Handy–Bessis bounds for the well x⁴ − 0.1x³ + 0.25x²

A particle on the whole line has H = ½p² + V, with V = x⁴ − 0.1x³ + 0.25x² and ħ = m = 1. Bound the lowest level, E₀.

Bounds, including derived ones, are rounded outwards (lower ones down, upper ones up). Widths come from the printed numbers.

The lowest state has no node, so μₜ = ∫xᵗψ dx are the moments of a positive measure. For a test function h, (H − E)h = R with
  R = −0.5h″ + (x⁴ − 0.1x³ + 0.25x² − E)h.
At E = E₀, ∫Rψ dx = 0. Taking h = xᵗ gives
  μₜ₊₄ − 0.1μₜ₊₃ + 0.25μₜ₊₂ − Eμₜ − 0.5t(t − 1)μₜ₋₂ = 0
With μ₀ = 1, in terms of E, μ₁, μ₂ and μ₃,
  μ₄ = E − 0.25μ₂ + 0.1μ₃
  μ₅ = 0.1E + Eμ₁ − 0.025μ₂ − 0.24μ₃
  μ₆ = 1 − 0.24E + 0.1Eμ₁ + 0.06μ₂ + Eμ₂ − 0.049μ₃
  μ₇ = (2000 − 980E + 60000μ₁ − 4800Eμ₁ + 245μ₂ + 2000Eμ₂ + 1102μ₃ + 20000Eμ₃)/20000

Their Hankel matrix must be positive. For instance,
  μ₂μ₄ − μ₃² = Eμ₂ − 0.25μ₂² + 0.1μ₂μ₃ − μ₃² ≥ 0
Where that fails, some h has R > 0, which the integral above forbids at E₀. At E = 0.6,
  h = x⁴ − 5x² + 8.1
  h″ = 12x² − 10
  R = x⁸ − 0.1x⁷ − 4.75x⁶ + 0.5x⁵ + 6.25x⁴ − 0.81x³ − 0.975x² + 0.14
R is positive, with minimum 0.074 at x ≈ 0.354. As h > 0 too, the local energy E + R/h exceeds E, and E₀ > 0.6 (Barta).
At E = 0.8,
  h = x⁶ − 10x⁴ + 0.4x³ + 36x² − 1.3x − 45.2
  h″ = 30x⁴ − 120x² + 2.4x + 72
  R = x¹⁰ − 0.1x⁹ − 9.75x⁸ + 1.4x⁷ + 32.66x⁶ − 4.8x⁵ − 43.07x⁴ + 3.875x³ + 19.9x² − 0.16x + 0.16
R is positive, with minimum 0.16 at x ≈ 0.00402. Here h changes sign at x ≈ −1.74 and 1.76. Kept only where h < 0, so that hR < 0, the test function is a trial state of energy below E, so E₀ < 0.8.
The table has the best bounds found as more moments are used, each with an exactly checked h. Diagonalization guides the search for E. The interval's width is relative to the first excitation energy, E₁ − E₀ ≈ 1.83.

moments up to | matrix size | E₀ | width | seconds
x⁴ | 3 | ≥ −0.01 | — | 0.02
x⁶ | 4 | ≥ −0.01 | — | 0.02
x⁸ | 5 | ≥ 0.63 | — | 0.03
x¹⁰ | 6 | [0.63, 0.79] | 0.087 | 0.03
x¹² | 7 | [0.67, 0.785] | 0.063 | 0.04
x¹⁴ | 8 | [0.717, 0.785] | 0.037 | 0.05
x¹⁶ | 9 | [0.717, 0.7417] | 0.013 | 0.06
x²⁰ | 11 | [0.7362, 0.7375] | 7.1×10⁻⁴ | 0.09
x²⁴ | 13 | [0.73678, 0.73718] | 2.2×10⁻⁴ | 0.1
x²⁸ | 15 | [0.7368715, 0.736890] | 1.0×10⁻⁵ | 0.2
x³² | 17 | [0.7368722, 0.7368775] | 2.9×10⁻⁶ | 0.2
x⁴⁰ | 21 | [0.73687596, 0.73687602] | 3.3×10⁻⁸ | 0.4

Any positive factor may multiply both the measure and the test function, which changes the recursion. With moments up to x¹⁰, and factors scaled to the diagonalized state's size:

factor | E₀ | width
exp(−0.4x²) | [0.699, 0.85] | 0.083
exp(−x²) | [0.715, 0.748] | 0.018
exp(−2x²) | [0.724, 0.82] | 0.052

With the factor exp(−x²),
  R = −0.5h″ + 2xh′ + (x⁴ − 0.1x³ − 1.75x² + 1 − E)h
  μₜ₊₄ − 0.1μₜ₊₃ − 1.75μₜ₊₂ + [(2t + 1) − E]μₜ − 0.5t(t − 1)μₜ₋₂ = 0
At E = 0.71,
  h = x⁶ − 10x⁴ + 2x³ + 23x² + 3x + 79.6
  h′ = 6x⁵ − 40x³ + 6x² + 46x + 3
  h″ = 30x⁴ − 120x² + 12x + 46
  R = x¹⁰ − 0.1x⁹ − 11.75x⁸ + 3x⁷ + 52.59x⁶ − 2.8x⁵ − 58.85x⁴ − 0.63x³ + 19.37x² + 0.87x + 0.084
R is positive, with minimum 0.074 at x ≈ −0.0225. Also h > 0, so E₀ > 0.71.
At E = 0.76,
  h = x⁴ − 0.1x³ − 1.9x² − 0.16x − 7.5
  h′ = 4x³ − 0.3x² − 3.8x − 0.16
  h″ = 12x² − 0.6x − 3.8
  R = x⁸ − 0.2x⁷ − 3.64x⁶ + 0.205x⁵ + 4.081x⁴ + 0.406x³ − 0.931x² − 0.0584x + 0.1
R is positive, with minimum 0.036 at x ≈ −0.428. Here h changes sign at x ≈ −1.92 and 2.01, so E₀ < 0.76.

moments up to | E₀ with this factor | width | seconds
x⁴ | ≥ 0.14 | — | 0.02
x⁶ | [0.62, 1.18] | 0.31 | 0.03
x⁸ | [0.62, 0.751] | 0.072 | 0.03
x¹⁰ | [0.715, 0.748] | 0.018 | 0.04
x¹² | [0.7355, 0.748] | 0.0068 | 0.04
x¹⁴ | [0.7357, 0.7375] | 9.8×10⁻⁴ | 0.05
x¹⁶ | [0.73639, 0.73704] | 3.6×10⁻⁴ | 0.06
x²⁰ | [0.736866, 0.736889] | 1.3×10⁻⁵ | 0.09
x²⁴ | [0.73687579, 0.7368782] | 1.3×10⁻⁶ | 0.1
x²⁸ | [0.73687583, 0.73687602] | 1.0×10⁻⁷ | 0.2

Together, these bounds put E₀ in [0.73687596, 0.73687602].

Perturbation theory about the oscillator 2x², whose lowest state is exp(−x²), multiplies that state by 1 + h₁ + h₂ + …, with
  h₁ = (3x + 30x² + 2x³ − 15x⁴)/120
  h₂ = (180x + 837x² + 240x³ + 1158x⁴ − 84x⁵ − 1192x⁶ − 120x⁷ + 450x⁸)/57600
Its partial sums, of the terms as rounded, compare with the best bounds on E₀ as follows.

order | energy term | sum | (sum − nearer bound)/(E₁ − E₀)
0 and 1 | 0.75 | 0.75000 | 0.0072
2 | −93/6400 ≈ −0.01453 | 0.73547 | −7.7×10⁻⁴
3 | 759/204800 ≈ 0.00371 | 0.73918 | 0.0013
4 | ≈ −0.00580 | 0.73338 | −0.0019
5 | ≈ 0.01012 | 0.74350 | 0.0036
6 | ≈ −0.02144 | 0.72206 | −0.0081

Let E* be the lowest level for V = x⁴ − 0.1x³ + 0.125x². With test functions exp(−x²) h,
  R = −0.5h″ + 2xh′ + (x⁴ − 0.1x³ − 1.875x² + 1 − E)h
  μₜ₊₄ − 0.1μₜ₊₃ − 1.875μₜ₊₂ + [(2t + 1) − E]μₜ − 0.5t(t − 1)μₜ₋₂ = 0
  μ₄ = −1 + E + 1.875μ₂ + 0.1μ₃
  μ₅ = (−40 + 40E − 1200μ₁ + 400Eμ₁ + 75μ₂ + 754μ₃)/400
  μ₆ = (−7080 + 15080E − 2400μ₁ + 800Eμ₁ − 11725μ₂ + 8000Eμ₂ + 3008μ₃)/8000
At E = 0.67,
  h = x⁶ − 10x⁴ + 2x³ + 27x² + 3.3x + 82.3
  h′ = 6x⁵ − 40x³ + 6x² + 54x + 3.3
  h″ = 30x⁴ − 120x² + 12x + 54
  R = x¹⁰ − 0.1x⁹ − 11.875x⁸ + 3x⁷ + 57.88x⁶ − 3.15x⁵ − 66.955x⁴ − 1.7575x³ + 22.5975x² + 1.689x + 0.159
R is positive, with minimum 0.13 at x ≈ −0.0375. Also h > 0, so E* > 0.67.
At E = 0.73,
  h = x⁴ − 0.1x³ − 2.1x² − 0.16x − 7.4
  h′ = 4x³ − 0.3x² − 4.2x − 0.16
  h″ = 12x² − 0.6x − 4.2
  R = x⁸ − 0.2x⁷ − 3.965x⁶ + 0.2375x⁵ + 4.8235x⁴ + 0.413x³ − 1.092x² − 0.0632x + 0.102
R is positive, with minimum 0.030 at x ≈ 0.339. Here h changes sign at x ≈ −1.94 and 2.04, so E* < 0.73.
Moments up to x²⁸ put E* in [0.70240086, 0.70240108], and E* − E₀ in [−0.03447516, −0.03447488].